A sum of squares for a Heisenberg magnet on a hexagon

Site i has spin sᵢ and spin vector Sᵢ (ħ = 1). Enclose the lowest eigenvalue E₀ of
  H = 2S₁·S₂ + 2S₁·S₆ + 2S₂·S₃ + 2S₃·S₄ + 2S₄·S₅ + S₅·S₆, with all spins 1/2

Bounds are rounded outwards (lower ones down, upper ones up). Percentages come from the rounded numbers as printed.

The aim is to write the energy as a constant plus squares A†A, whose means cannot be negative. Write [i j] for 4Sᵢ·Sⱼ. For spins ½, [i j]² = 3 − 2[i j] and [i j][j k] + [j k][i j] = 2[i k]. H is unchanged by the site permutation (1 4)(2 3)(5 6). Average the ground state over the group that this generates, and write ≃ between operators that then have equal means. Let K = 4H ≃ 4[1 2] + 4[1 6] + 2[2 3] + [5 6], and take
  A₁ = 10 + 2[1 2] + 3[2 3] + [2 5] − [3 5]
    A₁² = 145 + 32[1 2] + 40[2 3] + 12[2 5] − 16[3 5] + 12[1 3] + 4[1 5] − 4[1 2][3 5] ≃ 145 + 32[1 2] + 40[2 3] + 12[2 5] − 16[2 6] + 12[1 3] + 4[1 5] − 4[1 2][3 5]
  A₂ = 4 + [1 6] − [2 6] + [5 6]
    A₂² = 25 + 6[1 6] − 10[2 6] + 6[5 6] − 2[1 2] + 2[1 5] − 2[2 5]
  A₃ = [1 2] + 2[2 5] + 4[3 5]
    A₃² = 63 − 2[1 2] + 4[1 5] + 8[1 2][3 5] − 8[2 5] + 16[2 3] − 32[3 5] ≃ 63 − 2[1 2] + 4[1 5] + 8[1 2][3 5] − 8[2 5] + 16[2 3] − 32[2 6]
  A₄ = 3 + [3 4] + [3 5] + [4 5]
    A₄² = 18 + 6[3 4] + 6[3 5] + 6[4 5] ≃ 18 + 6[1 2] + 6[2 6] + 6[1 6]
Let W = 2A₁² + 8A₂² + A₃² + 24A₄², and compare it with the energy term by term:
operator | coefficient in W | in 48K
[1 2] | 2·32 + 8·(−2) − 2 + 24·6 = 190 | 192
[1 6] | 8·6 + 24·6 = 192 | 192
[2 3] | 2·40 + 16 = 96 | 96
[5 6] | 8·6 = 48 | 48
[2 5] | 2·12 + 8·(−2) − 8 = 0 | 0
[2 6] | 2·(−16) + 8·(−10) − 32 + 24·6 = 0 | 0
[1 3] | 2·12 = 24 | 0
[1 5] | 2·4 + 8·2 + 4 = 28 | 0
[1 2][3 5] | 2·(−4) + 8 = 0 | 0
1 | 2·145 + 8·25 + 63 + 24·18 = 985 | 0
So 48K ≃ W − 985 + 2[1 2] − 24[1 3] − 28[1 5]. As ⟨W⟩ ≥ 0 and each bracket is −3 or 1, 4E₀ ≥ (−985 − 6 − 24 − 28)/48 = −1043/48 ≥ −21.7292.

For an upper bound, take 3a + 4b − c, where a = (1,2)(3,4)(5,6), b = (1,6)(2,3)(4,5), c = (1,4)(2,5)(3,6) are products of singlets (↑↓ − ↓↑)/√2. Between two of them, Sᵢ·Sⱼ is −3/4 or 3/4 times the overlap if their bonds link i to j in an odd or even number of steps, and otherwise 0. So
  ⟨a|H|a⟩ = (3/4)(−2 − 2 − 1) = −15/4
  ⟨a|b⟩ = 1/4, ⟨a|H|b⟩ = (3/16)(−2 − 2 − 2 − 2 − 2 − 1) = −33/16
  ⟨a|c⟩ = −1/4, ⟨a|H|c⟩ = (−3/16)(−2 − 2 − 2 − 2 − 2 − 1) = 33/16
  ⟨b|H|b⟩ = (3/4)(−2 − 2 − 2) = −9/2
  ⟨b|c⟩ = −1/4, ⟨b|H|c⟩ = (−3/16)(−2 − 2 − 2 − 2 − 2 − 1) = 33/16
  ⟨c|H|c⟩ = (3/4)(0) = 0
and ⟨H⟩ = [9·(−15/4) + 24·(−33/16) − 6·(33/16) + 16·(−9/2) − 8·(33/16)]/[9 + 24·(1/4) − 6·(−1/4) + 16 − 8·(−1/4) + 1] = −1473/284 ≤ −5.1866.

Hence −5.4323 ≤ E₀ ≤ −5.1866, a gap of 4.7% of the trial energy's depth below the spectrum's mean (at 0). Numerically (uncertified) E₀ ≈ −5.2124, so the lower bound has 89% of the slack.